A three-state model of the dipole moment μ_z of triplet GeC, bounded by hand

GeC has a bond of 1.80 Å, with z pointing from Ge to C. Take the Coulomb Hamiltonian Ĥ of 8 electrons (30 more are frozen) in 8 orbitals: 8σ² 9σ² 4π³ 10σ¹ of Hartree–Fock (ROHF) in cc-pVTZ, and the 3 virtual combinations closest to the STO-3G space. A is the dipole moment μ_z, Σqz over all charges q, about the centre of nuclear charge (in D).

Keep only the ROHF determinant Φ and the normalized parts 4π² → 5π² of ĤΦ and 4π → 5π of AΦ. In that order, rounding defines a finite model. With rows separated by semicolons, the energy above Φ's, in 0.01 Eh, is
H = [0, 15, 0; 15, 62, 7; 0, 7, 39],
and A = −1.733 + 0.1B, with
B = [0, 0, 62; 0, 50, 70; 62, 70, 25].
Enclose ⟨B⟩ in the lowest eigenvector ψ of H, whose eigenvalue is E₀. Bounds are rounded outwards.

The bounds on s² and 2sΔ, and the second proof's energy U, are rounded up before they are used. Widths and the percentage come from the printed numbers.

Without its first row and column, H has Gershgorin discs that start at 62 − 7 = 55 and 39 − 7 = 32. By interlacing, its second eigenvalue is at least β = 32. The discs of B give −107 ≤ B ≤ 157. A trial vector with mean energy U and variance σ² is within an angle of ψ whose sine s obeys s² ≤ σ²/(σ² + (β − U)²). If B has mean b and variance Δ² in it, splitting ψ along and across it gives b − 2sΔ − s²(b + 107) ≤ ⟨B⟩ ≤ b + 2sΔ + s²(157 − b).

Φ itself has U = b = 0, σ² = 15² = 225 and Δ² = 62² = 3844. So s² ≤ 225/(225 + 32²) ≈ 0.181, 2sΔ ≤ 52.8, and ⟨B⟩ lies in [−73, 82].

First-order perturbation theory gives (1, −15/62, 0/39), and 20 times that rounds to v = (20, −5, 0). Then v·v = 425, Hv = (−75, −10, −35) and Bv = (0, −250, 890), so U = −1450/425 ≈ −3.41176, σ² = 6950/425 − U² ≈ 4.7128, b = 1250/425 ≈ 2.941 and Δ² = 854600/425 − b² ≈ 2002. So s² ≤ 4.7128/(4.7128 + 35.412²) ≈ 0.00375, 2sΔ ≤ 5.49, and ⟨B⟩ lies in [−3, 10].

Correcting each entry but the first by its residual over H_ii − U gives (20, −5 + 27.1/65.4, 35/42.4), and 5 times that rounds to v = (100, −23, 4). Then v·v = 10545, Hv = (−345, 102, −5) and Bv = (248, −870, 4690), so U = −36866/10545 ≈ −3.4960645, σ² = 129454/10545 − U² ≈ 0.053873, b = 63570/10545 ≈ 6.028 and Δ² = 22814504/10545 − b² ≈ 2127. So s² ≤ 0.053873/(0.053873 + 35.496²) ≈ 4.28×10⁻⁵, 2sΔ ≤ 0.604, and ⟨B⟩ lies in [5.4, 6.7].

Correcting each entry but the first by its residual over H_ii − U gives (100, −23 − 21.6/65.5, 4 − 9/42.5), and 5 times that rounds to v = (500, −117, 19). Then v·v = 264050, Hv = (−1755, 379, −78) and Bv = (1178, −4520, 23285), so U = −923325/264050 ≈ −3.49678091, σ² = 3229750/264050 − U² ≈ 0.0041082, b = 1560255/264050 ≈ 5.909 and Δ² = 564009309/264050 − b² ≈ 2101. So s² ≤ 0.0041082/(0.0041082 + 35.497²) ≈ 3.27×10⁻⁶, 2sΔ ≤ 0.166, and ⟨B⟩ lies in [5.74, 6.08].

A second proof needs no gap. If H + λB − L is positive, its mean in ψ gives λ⟨B⟩ ≥ L − E₀ ≥ L − U, with U = −3.49678 from the last v. Each L is just under the lowest eigenvalue of H + λB, found numerically, at the best of 12 round λ of each sign. For λ = 0.001 and L = −3.49097 that matrix is [3.49097, 15, 0.062; 15, 65.54097, 7.07; 0.062, 7.07, 42.51597]. Eliminating from the last row up, exactly but shown rounded, leaves [3.49088, 14.98969; 14.98969, 64.365296], and finally 3.49088 − 14.98969²/64.365296 ≈ 1×10⁻⁵. All pivots are positive, so ⟨B⟩ ≥ (−3.49097 + 3.49678)/0.001 = 5.81.

For λ = −0.001 and L = −3.50283 that matrix is [3.50283, 15, −0.062; 15, 65.45283, 6.93; −0.062, 6.93, 42.47783]. Eliminating from the last row up, exactly but shown rounded, leaves [3.50274, 15.010115; 15.010115, 64.322243], and finally 3.50274 − 15.010115²/64.322243 ≈ 8×10⁻⁶. All pivots are positive, so ⟨B⟩ ≤ (−3.50283 + 3.49678)/(−0.001) = 6.05.

The second proof's interval is 1.4 times narrower than the first proof's best. Together they put ⟨B⟩ in [5.81, 6.05], and this model's ⟨A⟩ in [−1.152, −1.128] D. Diagonalization (uncertified) gives E₀ = −3.49684, a second eigenvalue of 37.4 against β = 32, and ⟨B⟩ = 5.931, of whose size the width is 4.0%. With all ³B₂ states of these orbitals, ⟨A⟩ would be −1.76; the bounds cover neither the truncation nor the rounding.